Order of two Bloch levels at X in a tetragonal lattice with space group P4₂

A particle in the infinite continuum has H = −∇² + V, with

V = 0.2 C₁ + 0.4 C₂ − 0.3 C₃ − 0.4 C₄
C₁ = cos x + cos y
C₂ = sin 2z
C₃ = cos x cos z − cos y cos z
C₄ = sin x sin y cos z

The coordinates are the phases bᵢ·r of the cell's reciprocal basis, so ∇² = ∂x² + ∂y² + 0.25∂z², with energies in units of ħ²b₁²/2m. Reciprocal vectors G = (h, j, l) have integer entries, and |G|² = h² + j² + 0.25l².

At Bloch vector k = (1/2, 0, 0), sector A is even under (x, y, z) → (−x, −y, z). Sector B is odd under (−x, −y, z). Bound their lowest levels, E_A and E_B, and Δ = E_B − E_A.

Bounds are rounded outwards (lower ones down, upper ones up), and each term in a sum's upper bound is rounded up. Percentages and bounds on Δ come from the printed numbers.

Term by term V ≥ −(0.2×2 + 0.4×1 + 0.3×2 + 0.4×1) = −1.8, and subdividing the cell proves V ≥ v = −0.935.

Sector A has symmetrized waves of kinetic energy 0.25, 0.5, 0.5, …, of which eleven are needed.

function | kinetic energy t | mean square
f₁ = cos(x/2) | 0.25 | 1/2
f₂ = cos(x/2) cos z | 0.5 | 1/4
f₃ = cos(x/2 + y) | 1.25 | 1/2
f₄ = cos(x/2) sin 2z | 1.25 | 1/4
f₅ = cos(x/2 − y) | 1.25 | 1/2
f₆ = cos(x/2 + y) cos z | 1.5 | 1/4
f₇ = cos(x/2 − y) cos z | 1.5 | 1/4
f₈ = cos(3x/2) | 2.25 | 1/2
f₉ = cos(3x/2) cos z | 2.5 | 1/4
f₁₀ = cos(3x/2 + y) cos z | 3.5 | 1/4
f₁₁ = cos(3x/2 − y) cos z | 3.5 | 1/4

C₁f₁ = (1/2) f₁ + (1/2) f₃ + (1/2) f₅ + (1/2) f₈
C₂f₁ = f₄
C₃f₁ = (1/2) f₂ − (1/2) f₆ − (1/2) f₇ + (1/2) f₉
C₄f₁ = −(1/4) f₆ + (1/4) f₇ − (1/4) f₁₀ + (1/4) f₁₁
Vf₁ = 0.1 f₁ − 0.15 f₂ + 0.1 f₃ + 0.4 f₄ + 0.1 f₅ + 0.25 f₆ + 0.05 f₇ + 0.1 f₈ − 0.15 f₉ + 0.1 f₁₀ − 0.1 f₁₁

So f₁ has energy θ = 0.25 + 0.1 = 0.35, and squared couplings (after normalization) w₂ = 0.15²/2 = 0.01125, w₃ = 0.1² = 0.01, w₄ = 0.4²/2 = 0.08, w₅ = 0.1² = 0.01, w₆ = 0.25²/2 = 0.03125, w₇ = 0.05²/2 = 0.00125, w₈ = 0.1² = 0.01, w₉ = 0.15²/2 = 0.01125, w₁₀ = 0.1²/2 = 0.005 and w₁₁ = 0.1²/2 = 0.005. W = V − v is nonnegative with mean 1.035 in f₁, so Cauchy–Schwarz gives W ≥ |Wf₁⟩⟨Wf₁|/⟨f₁, Wf₁⟩ (Aronszajn). This rank-one term lifts the lowest level of −∇² + v from −0.685 to at least E, for any E between that and the next level, −0.435, at which Σ w/(t + v − E) ≤ 1.035²/(E + 0.685) − 1.035. At E = −0.44 the left side is 0.01125/0.005 + 0.1/0.755 + 0.0325/1.005 + 0.01/1.755 + 0.01125/2.005 + 0.01/3.005 ≤ 2.250 + 0.133 + 0.033 + 0.006 + 0.006 + 0.004 = 2.432 and the right is at least 3.337, so E_A ≥ −0.44. V averages 0.1 in f₄, so f₁ + u f₄ has energy (0.35 + 0.4 u + 0.675 u²)/(1 + 0.5 u²), and u = −0.37 gives E_A ≤ 0.28.

Sector B starts at t = 0.25, 0.5, 0.5, …, of which eleven are needed.

function | t | mean square
g₁ = sin(x/2) | 0.25 | 1/2
g₂ = sin(x/2) cos z | 0.5 | 1/4
g₃ = sin(x/2 + y) | 1.25 | 1/2
g₄ = sin(x/2) sin 2z | 1.25 | 1/4
g₅ = sin(x/2 − y) | 1.25 | 1/2
g₆ = sin(x/2 + y) cos z | 1.5 | 1/4
g₇ = sin(x/2 − y) cos z | 1.5 | 1/4
g₈ = sin(3x/2) | 2.25 | 1/2
g₉ = sin(3x/2) cos z | 2.5 | 1/4
g₁₀ = sin(3x/2 + y) cos z | 3.5 | 1/4
g₁₁ = sin(3x/2 − y) cos z | 3.5 | 1/4

C₁g₁ = −(1/2) g₁ + (1/2) g₃ + (1/2) g₅ + (1/2) g₈
C₂g₁ = g₄
C₃g₁ = −(1/2) g₂ − (1/2) g₆ − (1/2) g₇ + (1/2) g₉
C₄g₁ = (1/4) g₆ − (1/4) g₇ − (1/4) g₁₀ + (1/4) g₁₁
Vg₁ = −0.1 g₁ + 0.15 g₂ + 0.1 g₃ + 0.4 g₄ + 0.1 g₅ + 0.05 g₆ + 0.25 g₇ + 0.1 g₈ − 0.15 g₉ + 0.1 g₁₀ − 0.1 g₁₁

Here θ = 0.25 − 0.1 = 0.15, and w₂ = 0.15²/2 = 0.01125, w₃ = 0.1² = 0.01, w₄ = 0.4²/2 = 0.08, w₅ = 0.1² = 0.01, w₆ = 0.05²/2 = 0.00125, w₇ = 0.25²/2 = 0.03125, w₈ = 0.1² = 0.01, w₉ = 0.15²/2 = 0.01125, w₁₀ = 0.1²/2 = 0.005 and w₁₁ = 0.1²/2 = 0.005. Now W has mean 0.835, and E = −0.45 lies between −0.685 and −0.435. The sum is 0.01125/0.015 + 0.1/0.765 + 0.0325/1.015 + 0.01/1.765 + 0.01125/2.015 + 0.01/3.015 ≤ 0.750 + 0.131 + 0.033 + 0.006 + 0.006 + 0.004 = 0.930, against 0.835²/0.235 − 0.835 ≥ 2.131, so E_B ≥ −0.45. V averages −0.1 in g₄, so g₁ + u g₄ has energy (0.15 + 0.4 u + 0.575 u²)/(1 + 0.5 u²), and u = −0.37 gives E_B ≤ 0.08.

So far −0.73 ≤ Δ ≤ 0.52, which leaves the order open. Now let P project on a sector's n functions of least kinetic energy, listed above or not. Ritz's upper bound ignores the rest. Schur's lower bound keeps the couplings to them, but lowers V to −0.935 among them. Aronszajn's lowers W = V + 0.935 ≥ 0 to WP(PWP)⁻¹PW, and also bounds the second level, which Temple's inequality needs.

sector | n | Ritz (upper) | Schur | Aronszajn | Temple | (upper − best lower)/splitting | time
A | 1 | 0.35 | −0.46 | −0.44 | no bound | 533% | 4 ms
A | 3 | 0.29 | −0.08 | −0.01 | no bound | 202% | 5 ms
A | 7 | 0.20 | 0.05 | 0.08 | −0.51 | 81% | 5 ms
A | 16 | 0.148 | 0.127 | 0.129 | −0.022 | 13% | 6 ms
A | 40 | 0.1352 | 0.1340 | 0.1340 | 0.1171 | 0.81% | 9 ms
A | 95 | 0.1342375 | 0.1342274 | 0.1342277 | 0.1339121 | 0.0066% | 27 ms
A | 222 | 0.13422851 | 0.13422847 | 0.13422847 | 0.13422707 | 2.7×10⁻⁵% | 0.1 s
B | 1 | 0.15 | −0.47 | −0.45 | no bound | 404% | 4 ms
B | 3 | 0.09 | −0.15 | −0.10 | no bound | 128% | 6 ms
B | 7 | 0.021 | −0.041 | −0.034 | −0.789 | 37% | 8 ms
B | 16 | 0.004 | −0.022 | −0.020 | −0.329 | 16% | 10 ms
B | 40 | −0.01360 | −0.01423 | −0.01420 | −0.02979 | 0.40% | 23 ms
B | 95 | −0.014105 | −0.014119 | −0.014119 | −0.014713 | 0.0094% | 42 ms
B | 222 | −0.01411721 | −0.01411724 | −0.01411724 | −0.01411913 | 2.0×10⁻⁵% | 0.2 s

Hence −0.14834575 ≤ Δ ≤ −0.14834568, and B is lower. Among all the levels at this k (uncertified), E_A is band 2 and E_B is band 1.

First-order perturbation theory gives Δ = −0.2. Second order gives 0.35 − 0.01125/0.25 − 0.1/1 − 0.0325/1.25 − 0.01/2 − 0.01125/2.25 − 0.01/3.25 ≈ 0.166 for A, which is provably too high, by about 21% of |Δ|. For B it gives 0.15 − 0.01125/0.25 − 0.1/1 − 0.0325/1.25 − 0.01/2 − 0.01125/2.25 − 0.01/3.25 ≈ −0.034, which is provably too low, by about 13% of |Δ|.

Against E_A ≈ 0.1342, at n = 7 the Ritz value, 0.1961, is 0.0619 too high and the Schur bound, 0.0592, is 0.0750 too low. The omitted part of the state has mean kinetic energy 1.7 and mean potential −0.16 (uncertified), where the bound assumes −0.935. Giving every omitted function the least of their kinetic energies, 1.5, makes the Schur bound 0.0027, which multiplies its error by 1.8. Using the floor −1.8 instead makes the Schur bound −0.4067, which multiplies its error by 7.2.